Zero-point energy of H₂Se with the exact kinetic energy

In H₂Se, let ρ₁ and ρ₂ be the vectors from the central Se to the two H atoms, in units of 1.47 Å, and θ the angle between them. Put uᵢ = 1/|ρᵢ|, zᵢ = 1 − uᵢ and d = cos θ + 0.023. With the commonest isotopes and the centre of mass removed, in cm⁻¹,

H = −7.741(∇₁² + ∇₂²) − (0.3124∇₁ + 0.3124∇₂)² + V₁ + V₂ + 7.741(u₁² + u₂²)(1180d² + 60d³) + W,
Vᵢ = 185000zᵢ² − 66000zᵢ³ + 50000zᵢ⁶,
W = −1500z₁z₂ − 4100(z₁u₁d + z₂u₂d).

The potential was fitted to B3LYP/def2-TZVPP gradients near equilibrium, except for the sixth powers, which were added to keep each Vᵢ above most of its quadratic term. The rounded numbers define H. Bound the lowest of its levels E₀ ≤ E₁ ≤ … with zero angular momentum and no exchange symmetry imposed. All claims are about this model, not about experiment.

Bounds, including any figure marked "at least", are rounded outwards (lower ones down, upper ones up), and the coefficients of inequalities in the safe direction. Gaps and percentages come from the printed bounds.

Three steps lead to a solvable operator below H. The term with the sum of gradients is the central Se atom's kinetic energy, which is nonnegative and is dropped. By Sturm's theorem Vᵢ ≥ 150000zᵢ². And completing squares, −1500z₁z₂ ≥ −750(z₁² + z₂²) and −4100zᵢuᵢd ≥ −4180zᵢ² − 130·7.741uᵢ²d².

At zero angular momentum ψ depends only on the lengths ρᵢ and on c = cos θ, and on ρ₁ρ₂ψ each −∇ᵢ² acts as −∂²/∂ρᵢ² + uᵢ²L², with L² = −∂_c(1 − c²)∂_c. What is left therefore separates, since both bonds see the same angular operator L² + 1050d² + 60d³. Its lowest levels λ are at least 31.63, 95.38 and 158.07, as found in Legendre polynomials with the potential among high degrees replaced by its minimum.

Each bond is then a Kratzer problem k(−∂²/∂ρ² + λu²) + Dz², with levels D(1 − g/n²) for g = D/k and n = v + ½ + √(g + λ + ¼), v = 0, 1, …. For Se–H, k = 7.741 and D = 150000 − 750 − 4180 = 145070, so g ≈ 18740.5 and the lowest has n − √g ≈ 0.616389 and an energy of at least 1297.61. Adding the two bonds' energies at the same λ, for quanta (v₁, v₂, angular), gives E₀ ≥ 2595.22 from (0, 0, 0), E₁ ≥ 3564.88 from (0, 0, 1), E₂ ≥ 4512.04 from (0, 0, 2) and E₃ ≥ 4663.68 from (0, 1, 0) (100 ms).

That bound on E₀ is 316 under the best upper bound below, or 11% of E₀. In the best trial state below (uncertified), the central atom's kinetic energy accounts for 18 of it, the lowered stretching curves for 223 and the cross terms for 60; the other 15 is gained by relaxing the state.

Now take ρ₁^154.5 exp(−154ρ₁) ρ₂^154.5 exp(−154ρ₂) (1 − cos θ)^17(1 + cos θ)^17 times a polynomial in ρ₁, ρ₂ and cos θ. All integrals are rational multiples of its norm (4.4 s). The Ritz energy ε is an upper bound, and with E₁ ≥ 3564.88 and the variance σ², Temple's lower bound is ε − σ²/(3564.88 − ε), provided that the denominator is positive.

degree | functions | ε | σ² | Temple's bound | gap/E₀
0 | 1 | 2923 | 15630 | 2897 | 0.89%
2 | 10 | 2911.8 | 2588 | 2907.7 | 0.14%
4 | 35 | 2911.30 | 93.84 | 2911.15 | 0.0052%
6 | 84 | 2911.280 | 8.980 | 2911.266 | 0.00048%
8 | 165 | 2911.2787 | 1.186 | 2911.2768 | 6.5×10⁻⁵%
10 | 286 | 2911.27858 | 0.1871 | 2911.27829 | 1.0×10⁻⁵%

So 2911.27829 ≤ E₀ ≤ 2911.27858 for H₂Se. The harmonic frequencies of this H are 2413.7, 2403.2 and 1068.8, and half their sum, 2942.85, is too high by at least 31. The best state has ⟨zᵢ⟩ = 0.00966 and ⟨d⟩ = 0.00037, uncertified.

Gaps and ratios use the printed bounds unless stated. Intermediate decimals and uncertified values are each rounded from full precision, but the half sum and the gain from relaxing use the printed ones. The final lower bound is the row of degree 10.